N-representability conditions along a potential curve: starting from 7 electrons in 6 orbitals of BeS⁺ at 2.05 Å

We compare three geometries.
A. BeS⁺, with its nuclei 2.05 Å apart along z.
B. BeS⁺, with its nuclei 2.35 Å apart along z.
C. BeS⁺, with its nuclei 2.75 Å apart along z.

We keep 7 electrons in 6 localized ROHF/cc-pVTZ orbitals of the quartet, and freeze the other 12. Filled in the mean field: 1 = sp(S), 2 = σ(Be–S). Half filled: 3 = px(S), 4 = py(S), 5 = sp(Be). Empty: 6 = σ*(Be–S). At B, 1 = s(S) and 5 = s(Be). At C, 1 = s(S) and 5 = s(Be).

H = Σ h_pq E_pq + ½ Σ (pq|rs)(E_pq E_rs − δ_qr E_ps), where E_pq = a_p†a_q + b_p†b_q, and a and b annihilate up and down electrons. Our bounds are for this finite model, defined by these rounded integrals, with h_pq = h_qp, (pq|rs) = (qp|rs) = (rs|pq) and all others zero. Repulsion integrals under 15 were replaced by their mean field. All energies are in millihartree. H leaves out the nuclear repulsion and the frozen electrons' energy, which change with the geometry, so only the gaps can be compared between geometries. Each integral is given at A/B/C.
h11 = −3362/−3371/−3382, h22 = −3433/−3192/−2991, h33 = −3082/−3021/−2958, h44 = −3082/−3021/−2958, h55 = −1846/−1785/−1736, h66 = −2173/−2076/−1897, h12 = −263/−279/−233, h15 = −11/−11/−10, h16 = 66/70/37, h25 = 191/229/258, h26 = 290/294/273, h56 = −287/−320/−324
(11|11) = 590/582/568, (11|22) = 374/378/393, (11|33) = 466/475/480, (11|44) = 466/475/480, (11|55) = 180/177/173, (11|66) = 288/265/227, (22|22) = 596/547/495, (22|33) = 442/423/410, (22|44) = 442/423/410, (22|55) = 267/253/235, (22|66) = 405/370/311, (33|33) = 494/495/495, (33|44) = 439/440/439, (33|55) = 204/194/184, (33|66) = 316/285/240, (44|44) = 494/495/495, (44|55) = 204/194/184, (44|66) = 316/285/240, (55|55) = 411/398/381, (55|66) = 313/321/332, (66|66) = 357/357/355
(12|12) = 0/23/42, (13|13) = 77/87/96, (14|14) = 77/87/96, (16|16) = 21/20/0, (23|23) = 53/42/34, (24|24) = 53/42/34, (25|25) = 0/19/26, (26|26) = 65/63/51, (34|34) = 28/28/28, (56|56) = 42/49/60
(11|12) = 0/0/−24, (11|15) = 29/31/29, (11|16) = 30/28/20, (11|25) = −38/−51/−65, (11|26) = −74/−80/−78, (11|56) = 50/56/57, (22|12) = 20/44/54, (22|16) = −45/−39/−28, (22|25) = −47/−47/−52, (22|26) = −49/−44/−42, (22|56) = 58/66/68, (33|12) = 30/29/24, (33|25) = −40/−49/−59, (33|26) = −70/−71/−65, (33|56) = 50/56/55, (44|12) = 30/29/24, (44|25) = −40/−49/−59, (44|26) = −70/−71/−65, (44|56) = 50/56/55, (55|15) = −15/−16/−15, (55|16) = −24/−20/0, (55|25) = 20/27/35, (55|26) = 33/34/32, (55|56) = −50/−48/−40, (66|12) = 0/0/19, (66|16) = −30/−27/−20, (66|25) = 0/0/19, (66|26) = 0/23/35
(12|15) = 0/0/−17, (12|16) = 0/−18/−23, (12|26) = −18/0/0, (13|23) = 38/34/28, (14|24) = 38/34/28, (23|36) = −16/0/0, (24|46) = −16/0/0, (25|26) = 25/30/32

We want one set of conditions that bounds the energy E of the lowest quartet well at all three geometries. Which are needed where? The variational 2-RDM (two-electron reduced density matrix) lower bound, or bootstrap, is a semidefinite program. Its unknowns are the one- and two-body moments (expectation values), and it minimizes ⟨H⟩ under conditions that the true state meets. The moments that it finds, the minimizer, need not be those of any state. They can be taken real, and averaged over spin rotations and the changes of orbitals' signs that leave H unchanged. For an open shell, averaging over rotations makes the program smaller but the bound weaker. We start with the sum rules ⟨N⟩ = 7, ⟨E_pq N⟩ = 7⟨E_pq⟩ and ⟨S²⟩ = 15/4, and with ⟨O†O⟩ ≥ 0 for every O that removes two electrons (the P condition), adds two (Q) or moves one (G). At each step we try further conditions, going on to larger ones, up to a limit, if none gains much. We shortlist them by their results, and from that list keep the cheapest that lowers the largest gap at least two thirds as much as the best.

For orbital 1, say, α1 = a1†a1, β1 = b1†b1, α1′ = 1 − α1, n1 = E11, m1 = 2 − n1, q1 = n1 − 1, S1 is its spin, and z1, s1 and d1 project on zero, single and double occupation. Numbers are computed in floating point unless they are called proved. Proved bounds are rounded outwards. Unproved energies and gains can be off by 1 in their last digit, as we round them so that they add up. Working uses the printed numbers, an expectation value given without working uses the unrounded moments, and a 0 may be a small number rounded.

The upper bounds come from trial states. Their main configurations are given as the number of electrons in each orbital, with their weights rounded down.
At A, the lowest quartet eigenvector is at −13838.838, with 221110 99.3%, 211111 0.30%, 201112 0.23%, 201121 0.04%, 121111 0.03%, 221101 0.02%.
At B, the lowest quartet eigenvector is at −13388.747, with 221110 99.1%, 201112 0.39%, 221101 0.14%, 201121 0.13%, 111112 0.04%, 211111 0.04%.
At C, the lowest quartet eigenvector is at −12983.426, with 221110 98.8%, 201112 0.42%, 201121 0.24%, 221101 0.17%, 211111 0.14%, 211120 0.09%.

Step 1. P, Q and G leave gaps of 1.589, 1.901 and 3.350.

We look at A. We show a few of the moments, rounded, in units of 10⁻⁴. We mostly pick ones that differ a lot from the trial state's, or that a test below depends on.
moment | meaning | trial state | minimizer
d6 | σ*(Be–S) doubly occupied | 27 | 59
n6 | electrons in σ*(Be–S) | 96 | 136
q5 | excess electrons in sp(Be) | 3 | −25
m2n6 | holes in σ(Be–S) times electrons in σ*(Be–S) | 138 | 228
S5·S6 | spin correlation of sp(Be) and σ*(Be–S) | 5 | 12
E62 | an electron from σ(Be–S) to σ*(Be–S) | 68 | 99
E62² | a pair from σ(Be–S) to σ*(Be–S) | −965 | −1172
Against the trial state, the minimizer changes the terms of H that move no electrons by +2.68. Among the others, it saves most on moving a pair from σ(Be–S) to σ*(Be–S) (−1.34), then an electron from σ(Be–S) to σ*(Be–S) (−1.14), then two electrons from σ(Be–S) to sp(Be) and σ*(Be–S) (−0.67).

To find the numbered tests, we scan thousands of simple inequalities at the minimizer, and pick a few that it breaks, favouring short ones with a large estimated gain.

(1) The spin of sp(Be) can couple to σ*(Be–S) only while that holds one electron, and S5·S6 is −¾ in a singlet and ¼ in a triplet. So S5·S6 ≤ ¼ s6.
⟨¼ s6 − S5·S6⟩ = ¼(17) − 12 = −7.75, which is impossible. The trial state gives 5.

We look at B.
moment | meaning | trial state | minimizer
m2 | holes in σ(Be–S) | 119 | 216
s5 | s(Be) singly occupied | 9968 | 9900
z2 | σ(Be–S) empty | 53 | 94
S2·S3 | spin correlation of σ(Be–S) and px(S) | 1 | 36
E62² | a pair from σ(Be–S) to σ*(Be–S) | −1255 | −1589
Against the trial state, the minimizer changes the terms of H that move no electrons by +5.16. Among the others, it saves most on moving a pair from σ(Be–S) to σ*(Be–S) (−2.11), then an electron from s(S) to σ(Be–S) (−1.50), then two electrons from σ(Be–S) to s(Be) and σ*(Be–S) (−1.10).

(2) W = S2·S5 − 3 S2·S3 vanishes unless σ(Be–S) has an unpaired electron. If only orbital 5 has one too, W ≥ −¾, and if only 3 has, W ≥ −¾. If both have, W is −½ in the quartet and ½ ± ½√13 in the doublets. So, rounding down, W ≥ −(11/8) s2.
⟨(11/8) s2 + S2·S5 − 3 S2·S3⟩ = (11/8)(28) + (−29) − 3(36) = −98.5, which is impossible. The trial state gives 12.8.

We look at C.
moment | meaning | trial state | minimizer
m2 | holes in σ(Be–S) | 162 | 457
n6 | electrons in σ*(Be–S) | 152 | 380
m2n6 | holes in σ(Be–S) times electrons in σ*(Be–S) | 240 | 631
E52² | a pair from σ(Be–S) to s(Be) | −41 | −125
E62² | a pair from σ(Be–S) to σ*(Be–S) | −1296 | −1970
Against the trial state, the minimizer changes the terms of H that move no electrons by +11.62. Among the others, it saves most on moving a pair from σ(Be–S) to σ*(Be–S) (−3.44), then an electron from s(S) to σ(Be–S) (−3.23), then two electrons from σ(Be–S) to s(Be) and σ*(Be–S) (−2.53).

(3) An orbital that is empty or doubly occupied acts as a spin ½ (Anderson's pseudospin), which adding a pair flips. W = ¼[(n2 − 1)(n5 − 1) − (E25² + E52²)] is a product of the pseudospins of σ(Be–S) and s(Be). It is ¼ or −¾ if neither is singly occupied, and otherwise 0. So W ≤ ¼(1 − s5).
⟨¼(1 − s5) − W⟩ = ⟨¼ − ¼ q5 − ¼ s5 + ¼ m2q5 + ½ E52²⟩ = 2500 − ¼(24) − ¼(9784) + ¼(−106) + ½(−125) = −41, which is impossible. The trial state gives 3.2.

(4) X = α3 + β3 + α5 + α6 − α1′ − α2′ − 1 takes integer values, so X(X − 1) ≥ 0.
⟨½X(X − 1)⟩ = ⟨1 + 2 α1′ + 2 α2′ − α3 − β3 − α5 − α6 + α1′α2′ − α1′α3 − α1′β3 − α1′α5 − α1′α6 − α2′α3 − α2′β3 − α2′α5 − α2′α6 + α3β3 + α3α5 + β3α5 + α3α6 + β3α6 + α5α6⟩ = 10000 + 2(23) + 2(228) − 5024 − 5024 − 5012 − 190 + 0 − 13 − 17 − 15 − 13 − 131 − 178 − 101 − 163 + 50 + 3323 + 1684 + 147 + 112 + 23 = −40, which is impossible. The trial state gives 0.1.

Erdahl's T1 condition is ⟨O†O + OO†⟩ ≥ 0 for any sum O of products of three annihilators. The three-body terms cancel. T2 is like T1, but for products of a creator followed by two annihilators. T2′ extends T2 by letting each of its two squares add its own single annihilators, on any of the same orbitals, to O. Braces limit O to some orbitals. Three sets in braces give the orbitals for each of O's three factors. Doublet or quartet limits O to that spin. We can ask that a few orbitals have a positive reduced density matrix, with only the electron numbers and spins that the other orbitals can complete. Its higher moments are new unknowns, shared with any other condition on those orbitals.
A condition's cost is its number of Lagrange multipliers: one for an equation or inequality, and r(r + 1)/2 for each spin block with r rows, which makes 2034 for P, Q and G. Its gain is the rise in the bound when we add it and solve again.
To search for good orbitals for a type of condition, we estimate the gains of many choices at one geometry, solve with up to three of the most promising, and list the best at that geometry. Other candidates may just take the orbitals of a numbered test. In all we solve with 22 conditions, and list 12.
condition | cost | gain at A | gain at B | gain at C | largest gap
(2) alone | 1 | 0.000 | 0.074 | 0.068 | 3.282
(4) alone | 1 | 0.000 | 0.065 | 0.192 | 3.158
(3) alone | 1 | 0.000 | 0.020 | 0.296 | 3.054
quartet T1 on {1,2,5,6} | 10 | 0.000 | 0.149 | 0.116 | 3.234
density matrix of {5,6} | 14 | 0.061 | 0.001 | 0.063 | 3.287
density matrix of {2,5} | 14 | 0.105 | 0.464 | 0.959 | 2.391
(1) for every choice of orbitals | 30 | 0.016 | 0.618 | 0.814 | 2.536
T1 on {2,5,6} | 37 | 0.347 | 0.419 | 1.321 | 2.029
density matrix of {2,5,6} | 76 | 0.768 | 1.378 | 2.843 | 0.821
T2′ on {5,6} | 81 | 0.057 | 0.000 | 0.000 | 3.350
doublet T2 on {2,6}†{5}{1,2,5,6} | 105 | 0.264 | 0.332 | 1.047 | 2.303
(2) for every choice of orbitals | 120 | 0.005 | 0.473 | 0.268 | 3.082
We keep the density matrix of {2,5,6}, and the gaps become 0.821, 0.523 and 0.507.

Step 2. The largest gap is at A. The unit is now 10⁻⁵.
moment | meaning | trial state | minimizer
q3 | excess electrons in px(S) | 0 | 95
m2n6 | holes in σ(Be–S) times electrons in σ*(Be–S) | 1382 | 1827
S2·S3 | spin correlation of σ(Be–S) and px(S) | −53 | 73
S2·S4 | spin correlation of σ(Be–S) and py(S) | −53 | 73
E62² | a pair from σ(Be–S) to σ*(Be–S) | −9654 | −10889

(5) X = q3 + q4, the electrons in px(S) and py(S) less 2, takes integer values, so X² ≥ X.
⟨X⟩ = ⟨q3 + q4⟩ = 95 + 95 = 190
⟨X²⟩ = ⟨2 − s3 − s4 + 2 q3q4⟩ = 200000 − 99900 − 99900 + 2(−32) = 136
⟨½X(X − 1)⟩ = ½(136) − ½(190) = −27, which is impossible. The trial state gives 0.

(6) This tests the amplitude for moving an electron from σ(Be–S) to σ*(Be–S) with the T1 operators u = a2b4a6, v = a2b2a4 and w = a4a6b6, writing (u,v) for ⟨u†v + vu†⟩.
(u,u) = ⟨α2β4α6 + α2′β4′α6′⟩ = ⟨α2′ − α2′β4 − α2′α6 + β4α6⟩ = 517 − 305 − 452 + 299 = 59
(v,v) = ⟨α2β2α4 + α2′β2′α4′⟩ = ⟨α4 + α2′β2′ − α2′α4 − β2′α4⟩ = 50047 + 458 − 257 − 305 = 49943
(w,w) = ⟨α4α6β6 + α4′α6′β6′⟩ = ⟨1 − α4 − α6 − β6 + α4α6 + α4β6 + α6β6⟩ = 100000 − 50047 − 535 − 535 + 297 + 299 + 438 = 49917
(u,v) = ⟨a6†b4†b2a4⟩ = 2041
(u,w) = ⟨−a4†b6†b4a2⟩ = −2041
(v,w) = ⟨a6†b6†b2a2⟩ = −5445
For O = 20u − v + w, (O,O) = 400(59) + 49943 + 49917 − 40(2041) + 40(−2041) − 2(−5445) = −28930, which is impossible. The trial state gives 32303. Mixing in 28930/61233 ≈ 47% of the trial state would repair it, so alone it can close at most that much of the gap.

We solve with 17 conditions, and list 9.
condition | cost | gain at A | gain at B | gain at C | largest gap
(6) alone | 1 | 0.022 | 0.000 | 0.000 | 0.799
density matrix of {3,4} | 14 | 0.003 | 0.008 | 0.019 | 0.818
T1 on {2,4,6} | 37 | 0.132 | 0.076 | 0.100 | 0.689
T1 on {2,6}{2,6}{3,4} | 39 | 0.306 | 0.206 | 0.247 | 0.515
quartet T1 on {1,2,4,5,6} | 55 | 0.000 | 0.007 | 0.001 | 0.821
(6) for every choice of orbitals | 60 | 0.061 | 0.000 | 0.000 | 0.760
density matrix of {2,4,6} | 76 | 0.226 | 0.151 | 0.179 | 0.595
density matrix of {2,3,4} | 76 | 0.021 | 0.315 | 0.357 | 0.800
T2′ on {2,3} | 81 | 0.000 | 0.126 | 0.128 | 0.821
We keep T1 on {2,6}{2,6}{3,4}, and the gaps become 0.515, 0.317 and 0.260.

Step 3. The largest gap is at A. The unit is now 10⁻⁴.
moment | meaning | trial state | minimizer
q5 | excess electrons in sp(Be) | 3 | −11
s5 | sp(Be) singly occupied | 9992 | 9975
S4·S5 | spin correlation of py(S) and sp(Be) | 2491 | 2496
E21 | an electron from sp(S) to σ(Be–S) | 25 | 36
E61² | a pair from sp(S) to σ*(Be–S) | −270 | −465

(7) The spin of py(S) can couple to sp(Be) only while that holds one electron. So S4·S5 ≤ ¼ s5.
⟨¼ s5 − S4·S5⟩ = ¼(9975) − 2496 = −2.25, which is impossible. The trial state gives 6.6.

We solve with 32 conditions, and list 12. From a long list like this one we also drop some at random, but never the best of all at that geometry.
condition | cost | gain at A | gain at B | gain at C | largest gap
density matrix of {4,5} | 14 | 0.002 | 0.000 | 0.000 | 0.513
(7) for every choice of orbitals | 30 | 0.012 | 0.103 | 0.081 | 0.503
T1 on {1,2,6} | 37 | 0.017 | 0.000 | 0.000 | 0.498
T2′ on {4,5} | 81 | 0.001 | 0.000 | 0.000 | 0.514
T1 on {2,6}{3,4}{5,6} | 126 | 0.043 | 0.054 | 0.051 | 0.472
T1 on {2,5}{5,6}{1,2,6} | 130 | 0.028 | 0.044 | 0.021 | 0.487
T1 on {1,2,5,6} | 220 | 0.093 | 0.056 | 0.039 | 0.422
T2′ on {2,5,6}†{5}{3,4} | 274 | 0.031 | 0.000 | 0.000 | 0.484
doublet T2 on {2,5,6}†{2,5}{3,4} | 300 | 0.044 | 0.073 | 0.065 | 0.471
density matrix of {1,2,5,6} | 372 | 0.318 | 0.163 | 0.110 | 0.197
T2′ on {1,2,4,5,6}†{5}{3,4} | 583 | 0.039 | 0.000 | 0.000 | 0.476
T1 on {1,2,4,5,6} | 875 | 0.172 | 0.095 | 0.078 | 0.343
We keep the density matrix of {1,2,5,6}, and the gaps become 0.197, 0.154 and 0.150.

The non-parallelity error, the largest gap less the smallest, has gone from 1.761 to 0.047. For comparison, P, Q and G would leave 0.284, 0.235 and 0.647 with all of T1 at a cost of 2695, or 0.018, 0.011 and 0.021 with all of T2′ at a cost of 30201.

For the member of the multiplet with Sz = S, which S₊ annihilates, instead of the average over rotations, P, Q and G alone would cost 5772 and leave an energy gap of 0.000 at A, 0.000 at B and 0.000 at C.

For the conditions that we kept, the Lagrange multipliers write H as a constant plus terms with nonnegative expectation values (a sum-of-squares certificate, too long to print). Rounding them and the trial states, checking in exact arithmetic and rounding the result outwards proves −13839.036 ≤ E(A) ≤ −13838.838, −13388.902 ≤ E(B) ≤ −13388.747 and −12983.577 ≤ E(C) ≤ −12983.426.
Evaluating the certificate in the trial state shows where the remaining gap at A is, rounded so as to add up: 0.064 in Q, 0.033 in G, 0.082 in T1 on {2,6}{2,6}{3,4} and 0.018 in the density matrix of {1,2,5,6}. The other conditions have under 0.001 each.